Lower bounds from spin-reflection positivity for a C₁₂H₁₀ hydrocarbon with two hexagons in the extended Hubbard model

The molecule is C₁₂H₁₀, with the SMILES C=C1C=CC2=CC=CC(=C)C2=C1. Its 12 carbons, numbered in that order, have one π orbital each, and the 13 bonds are 1–2–…–10, 11–12, 2–12, 5–11 and 9–11. The Hamiltonian is H = −t Σ hᵢⱼ + U Σ nᵢ↑nᵢ↓ + V Σ (nᵢ − 1)(nⱼ − 1), where hᵢⱼ = Σσ (c†ᵢσ cⱼσ + h.c.) hops along a bond. Here t = 1, U = 3 and V = 1 on the bonds, so energies are in units of t.

E(M) is the lowest energy of this finite lattice model with 12 π electrons and Sᶻ = M, that is, with total spin at least M. We certify these energies and the spin gap.

Bounds are rounded outwards (lower ones down, upper ones up), unless marked ≈. Differences and percentages come from the printed numbers, and errors marked < are rounded up.

Atoms 1, 3, 5, 7, 9 and 12 form one sublattice, against six in the other, and we start from half the difference, M = 0. Exchange particles and holes for the down spins, with a sign on one sublattice. A state becomes a 924×924 matrix W, indexed by the occupations a of six up electrons and b of six down holes. H acts as L(W) = TW + WT + D∘W, where T is the spinless hopping, ∘ multiplies entries, and D(a, b) = ½Σᵢⱼ Vᵢⱼ(aᵢ − bᵢ)(aⱼ − bⱼ) with Vᵢᵢ = 3. Moving one electron from atom 1 to 2 costs D = 3 − 1 = 2. The matrix V has no eigenvalue below 0.62, so the cross term −a·Vb is minus a Gram matrix.

Replacing a Hermitian W by |W| can't raise that term and changes no other, so some lowest state has W₀ ⪰ 0 (Lieb). If W ≻ 0 and L(W) ⪰ eW, then E(0) tr(W₀W) = tr(W₀L(W)) ≥ e tr(W₀W). This matrix form of Barta's bound needs only 924×924 factorizations for 853,776 amplitudes. The Hückel levels are ±2.376, ±1.803, ±1.455, ±1.130, ±0.825 and ±0.172. W = 1 has L(W) = 2T, so the lowest six give e ≈ 2×(−7.761) = −15.522. The best determinant found gives −9.44303 and a converged Lanczos vector −10.27628. Errors below are measured from the latter, as shares of the correlation energy between the two, 0.83325.

The matrix exp(−βT) is a projected spin-density-wave state, and multiplying its entries by exp(−gD), a Jastrow factor, keeps it positive. With tr W² = 1 and δ = 10⁻⁷ added to the diagonal, the largest e and the Rayleigh quotient bracket E(0) (a dash is below −100):

β | g = 0 | g = 0.05 | g = 0.1 | g = 0.2 | g = 0.3
0.3 | [−12.4, −6.5] | [−12.6, −6.1] | [−12.8, −5.6] | [−13.2, −4.8] | [−13.5, −4.1]
0.5 | [−11.9, −8.5] | [−11.7, −8.2] | [−11.8, −7.8] | [−12.3, −7.0] | [−12.7, −6.1]
0.7 | [−24, −9.33] | [−12.3, −9.2] | [−11.23, −9.0] | [−11.7, −8.4] | [−12.2, −7.5]
1.5 | [–, −9.54] | [−46, −9.89] | [−22, −10.08] | [−11.4, −10.08] | [−12.0, −9.68]
3 | [–, −9.2] | [−66, −9.68] | [−35, −9.98] | [−19.6, −10.190] | [−15.7, −9.98]
10 | [–, −8.9] | [–, −9.45] | [−99, −9.77] | [−74, −10.03] | [−65, −9.88]

The best lower bound here, at β = 0.7 and g = 0.1, errs by 114%, and the best upper bound, at β = 3 and g = 0.2, by 10%. The latter state's own lower bound is worse than that of W = 1. Lanczos vectors grown from W = 1 needn't be positive, so δ is tuned for their lower bounds.

steps | least eigenvalue of W | δ | E(0) ≥ | error | E(0) ≤ | error
4 | −0.04 | 0.1 | −12.84 | 308% | −8.156 | 254%
8 | −0.008 | 0.1 | −11.16 | 106% | −10.054 | 27%
12 | −0.004 | 0.03 | −11.85 | 189% | −10.257 | 2.3%
16 | −3×10⁻⁴ | 0.003 | −10.80 | 63% | −10.2747 | 0.19%
24 | −5×10⁻⁵ | 3×10⁻⁴ | −10.43 | 18% | −10.27626 | 0.0024%
32 | −5×10⁻⁶ | 3×10⁻⁵ | −10.2809 | 0.55% | −10.27628 | <0.002%

After 86 Lanczos steps, W's eigenvalues begin 0.809, 0.422, 0.168, 0.138 and 0.134. With δ = 10⁻⁷ it proves −10.27630 ≤ E(0) ≤ −10.27628, in 11 s. Other sectors go the same way.

M | size of W | free electrons | E(M) ≥ | E(M) ≤ | E(M) − E(M − 1)
0 | 924 | −15.522 | −10.2763 | −10.2762 | –
1 | 792 | −15.178 | −10.1054 | −10.1053 | [0.1708, 0.1710]
2 | 495 | −13.528 | −8.9512 | −8.9510 | [1.1541, 1.1544]
3 | 220 | −11.268 | −7.3180 | −7.3179 | [1.6330, 1.6333]
4 | 66 | −8.358 | −5.2663 | −5.2662 | [2.0516, 2.0518]
5 | 12 | −4.752 | −2.9175 | −2.9174 | [2.3487, 2.3489]
6 | 1 | 0.000 | 0.0000 | 0.0000 | [2.9174, 2.9175]

So the ground state is a singlet, and the lowest state of higher spin is 0.1708 to 0.1710 above it, against 0.344 for free electrons.